A one-dimensional cluster A₂B₂C with contact forces

The real line holds two bosons A of mass 5, two bosons B of mass 1 and a fixed centre C. H = Σpᵢ²/2mᵢ + Σgᵢⱼδ(xᵢ − xⱼ) over ten pairs (ħ = 1), where g(AA) = 0, g(AB) = −4, g(AC) = −2, g(BB) = −1 and g(BC) = 2. Is A₂B₂C stable, and where is the bottom E of its spectrum?

Decimal bounds, including those on the margin of stability, are rounded outwards (lower ones down, upper ones up). Percentages come from the printed bounds.

A pair of reduced mass μ has the cusp exp(−κ|x|), with κ = −μg: κ(AA) = 0 × 5/2 = 0, κ(AB) = 4 × 5/6 = 10/3, κ(AC) = 2 × 5 = 10, κ(BB) = 1 × 1/2 = 1/2 and κ(BC) = −2 × 1 = −2. So AB is bound at −½ × 10/3 × 4 = −20/3, AC is bound at −½ × 10 × 2 = −10 and B₂ is bound at −½ × 1/2 × 1 = −1/4.

Share each particle's kinetic energy equally among its attractive pairs (three for A, three for B), which then have reduced masses μ(AB) = 5/2, μ(AC) = 15 and μ(BB) = 3/2. Dropping the BC repulsion leaves E ≥ −Σμg²/2 = −563/4 = −140.7500.

Barta: E is at least the least Hψ/ψ of any positive ψ. The product ψ of the ten cusps cancels every δ, and decays in each gap at the rate a = Σκ of the pairs spanning it. With vᵢ = −∂ᵢ ln ψ/mᵢ, the 16 orderings up to reflection have
ordering | a | v | Hψ/ψ = −Σ½mv² | probability, rounded to sum to 1
AABBC | 50/3, 100/3, 151/6, 16 | −10/3, −10/3, 49/6, 55/6, 0 | −1571/12 | 0.0061
AABCB | 50/3, 100/3, 151/6, 31/6 | −10/3, −10/3, 49/6, 0, 31/6 | −409/4 | 0.0190
AACBB | 50/3, 100/3, 28/3, 31/6 | −10/3, −10/3, 0, 25/6, 31/6 | −931/12 | 0.0513
ABABC | 50/3, 91/6, 151/6, 16 | −10/3, 3/2, −2, 55/6, 0 | −971/12 | 0.0135
ABACB | 50/3, 91/6, 151/6, 31/6 | −10/3, 3/2, −2, 0, 31/6 | −209/4 | 0.0418
ABBAC | 50/3, 91/6, 38/3, 16 | −10/3, 3/2, 5/2, −2/3, 0 | −1193/36 | 0.0268
ABBCA | 50/3, 91/6, 38/3, 50/3 | −10/3, 3/2, 5/2, 0, 10/3 | −2153/36 | 0.0257
ABCAB | 50/3, 91/6, 91/6, 31/6 | −10/3, 3/2, 0, 2, 31/6 | −209/4 | 0.0694
ABCBA | 50/3, 91/6, 91/6, 50/3 | −10/3, 3/2, 0, −3/2, 10/3 | −2081/36 | 0.0108
ACABB | 50/3, 38/3, 28/3, 31/6 | −10/3, 0, 2/3, 25/6, 31/6 | −611/12 | 0.1350
ACBAB | 50/3, 38/3, 91/6, 31/6 | −10/3, 0, −5/2, 2, 31/6 | −217/4 | 0.0831
BAABC | 31/6, 91/6, 151/6, 16 | −31/6, −2, −2, 55/6, 0 | −2713/36 | 0.0436
BAACB | 31/6, 91/6, 151/6, 31/6 | −31/6, −2, −2, 0, 31/6 | −1681/36 | 0.1349
BABAC | 31/6, 91/6, 38/3, 16 | −31/6, −2, 5/2, −2/3, 0 | −331/12 | 0.0865
BACAB | 31/6, 91/6, 91/6, 31/6 | −31/6, −2, 0, 2, 31/6 | −1681/36 | 0.1119
BBAAC | 31/6, 28/3, 38/3, 16 | −31/6, −25/6, −2/3, −2/3, 0 | −97/4 | 0.1406
The least value, in AABBC, proves E ≥ −1571/12 ≥ −130.9167. The probabilities go as 1/Πa, halved for ABCBA and BACAB with no separate mirror image, and averaging with their unrounded values gives E ≤ −48.6627.

The v need not be a gradient. Squaring ∂ᵢ + mᵢvᵢ proves E ≥ −max Σ½mv² whenever the separation speeds of two neighbours, before and after their exchange, add up to at least −2g: 0 for AA, 8 for AB, 4 for AC, 2 for BB and −4 for BC. The centre C keeps v = 0. The optimum rounds to this, with v reversed and negated in mirror images.
ordering | v | Σ½mv²
AABBC | −1.53, −1.53, 5.86, 6.86, 0 | 52.4041
AABCB | −2.16, −2.16, 7.06, 0, 2.86 | 52.3396
AACBB | −2.81, −2.81, 0, 3.06, 4.06 | 52.4041
ABABC | −2.75, −0.2, 0.41, 8.13, 0 | 52.39495
ABACB | −3.76, −0.61, −1.83, 0, 4.13 | 52.43075
ABBAC | −4.44, −1.92, −0.92, −0.64, 0 | 52.5744
ABBCA | −2.82, 1.53, 2.53, 0, 3.36 | 52.4759
ABCAB | −3.16, 1.05, 0, 2.17, 5.53 | 52.57795
ABCBA | −3.17, 1.47, 0, −1.47, 3.17 | 52.4054
ACABB | −3.09, 0, 1.19, 4.48, 5.48 | 52.4609
ACBAB | −3.2, 0, −2.95, 1.76, 5.41 | 52.3293
BAABC | −6.08, −0.63, −0.63, 7.99, 0 | 52.38775
BAACB | −6.89, −2.04, −2.04, 0, 3.99 | 52.5041
BABAC | −8.14, −2.66, −0.18, −0.8, 0 | 52.435
BACAB | −5.75, −1.96, 0, 1.96, 5.75 | 52.2705
BBAAC | −7.43, −6.43, −0.91, −0.91, 0 | 52.4154
In ACABB, for instance, AC has 3.09 + 0.91 = 4 with CAABB, CA has 1.19 + 2.81 = 4 with AACBB, AB has 3.29 + 4.71 = 8 with ACBAB and BB has 2 × 1 = 2. Hence E ≥ −52.57795.

For an upper bound, let the rate in a gap depend freely on the two groups that it separates: a = 16.1 for A–AB₂C, 5.6 for B–A₂BC, 18.2 for C–A₂B₂, 30.8 for A₂–B₂C, 15.7 for AB–ABC, 14.5 for AC–AB₂, 10.3 for B₂–A₂C and 25 for BC–A₂B.
ordering | probability, rounded to sum to 1 | v | Σ½mv² | contacts Σga
AABBC | 0.0077 | −3.22, −2.94, 5.8, 6.8, 0 | 87.47 | −123.2 − 25 + 36.4 = −111.8
AABCB | 0.0249 | −3.22, −2.94, 5.8, 0, 5.6 | 80.03 | −123.2 + 50 + 11.2 = −62
AACBB | 0.0605 | −3.22, −2.94, 0, 4.7, 5.6 | 74.26 | −61.6 + 20.6 − 5.6 = −46.6
ABABC | 0.0150 | −3.22, 0.4, −1.86, 6.8, 0 | 57.77 | −64.4 − 62.8 − 100 + 36.4 = −190.8
ABACB | 0.0489 | −3.22, 0.4, −1.86, 0, 5.6 | 50.33 | −64.4 − 62.8 − 50 + 11.2 = −166
ABBAC | 0.0259 | −3.22, 0.4, 1.2, −0.74, 0 | 28.09 | −64.4 − 15.7 − 58 − 36.4 = −174.5
ABBCA | 0.0293 | −3.22, 0.4, 1.2, 0, 3.22 | 52.64 | −64.4 − 15.7 + 29 − 32.2 = −83.3
ABCAB | 0.0778 | −3.22, 0.4, 0, 2.02, 5.6 | 51.88 | −64.4 + 31.4 − 31.4 − 22.4 = −86.8
ABCBA | 0.0135 | −3.22, 0.4, 0, −0.4, 3.22 | 52.00 | −64.4 + 31.4 + 31.4 − 64.4 = −66
ACABB | 0.1284 | −3.22, 0, 0.84, 4.7, 5.6 | 54.41 | −32.2 − 29 − 41.2 − 5.6 = −108
ACBAB | 0.0843 | −3.22, 0, −1.2, 2.02, 5.6 | 52.52 | −32.2 + 29 − 62.8 − 22.4 = −88.4
BAABC | 0.0432 | −5.6, −2.02, −1.86, 6.8, 0 | 57.65 | −22.4 − 100 + 36.4 = −86
BAACB | 0.1405 | −5.6, −2.02, −1.86, 0, 5.6 | 50.21 | −22.4 − 50 + 11.2 = −61.2
BABAC | 0.0746 | −5.6, −2.02, 1.2, −0.74, 0 | 27.97 | −22.4 − 62.8 − 58 − 36.4 = −179.6
BACAB | 0.1119 | −5.6, −2.02, 0, 2.02, 5.6 | 51.76 | −22.4 − 31.4 − 31.4 − 22.4 = −107.6
BBAAC | 0.1136 | −5.6, −4.7, −0.84, −0.74, 0 | 29.86 | −5.6 − 41.2 − 36.4 = −83.2
The unrounded entries give E ≤ −49.6049, and sums of 3, 8 and 24 such functions, with identical particles told apart and then symmetrized, give −49.7901, −50.2016 and −50.4140 (3.6 s).

Against E ≤ −50.4140, relative gaps are 179% for shared kinetic energy, 160% for Barta and 4.0% for the unrounded v, whose bound is −52.4199 (40 ms). Dropping the BC repulsion lowers that to −67.608. Uncertified, the optimum's multipliers (and the trial state) give probability 0.105 (0.144) to BAACB, 0.125 (0.134) to ACABB and 0.092 (0.117) to BACAB, the trial state's three likeliest orderings, while ⟨δ⟩ is 5.88 (6.13) for AA, 4.54 (4.33) for AB, 9.85 (10.64) for AC, 2.86 (2.77) for BB and 2.51 (3.41) for BC.

The same bound on the fragments gives thresholds of at least −39.3282 for C + A₂B₂, at least −34.7632 for B + A₂BC, at least −25.2939 for AC + AB₂, at least −20.7831 for AB + ABC, at least −20.3135 for A + AB₂C, −81/4 for B₂ + A₂C, at least −17.1737 for BC + A₂B and at least −0.2501 for A₂ + B₂C. So A₂B₂C is stable, by at least 11.0858, or about 22% of |E|.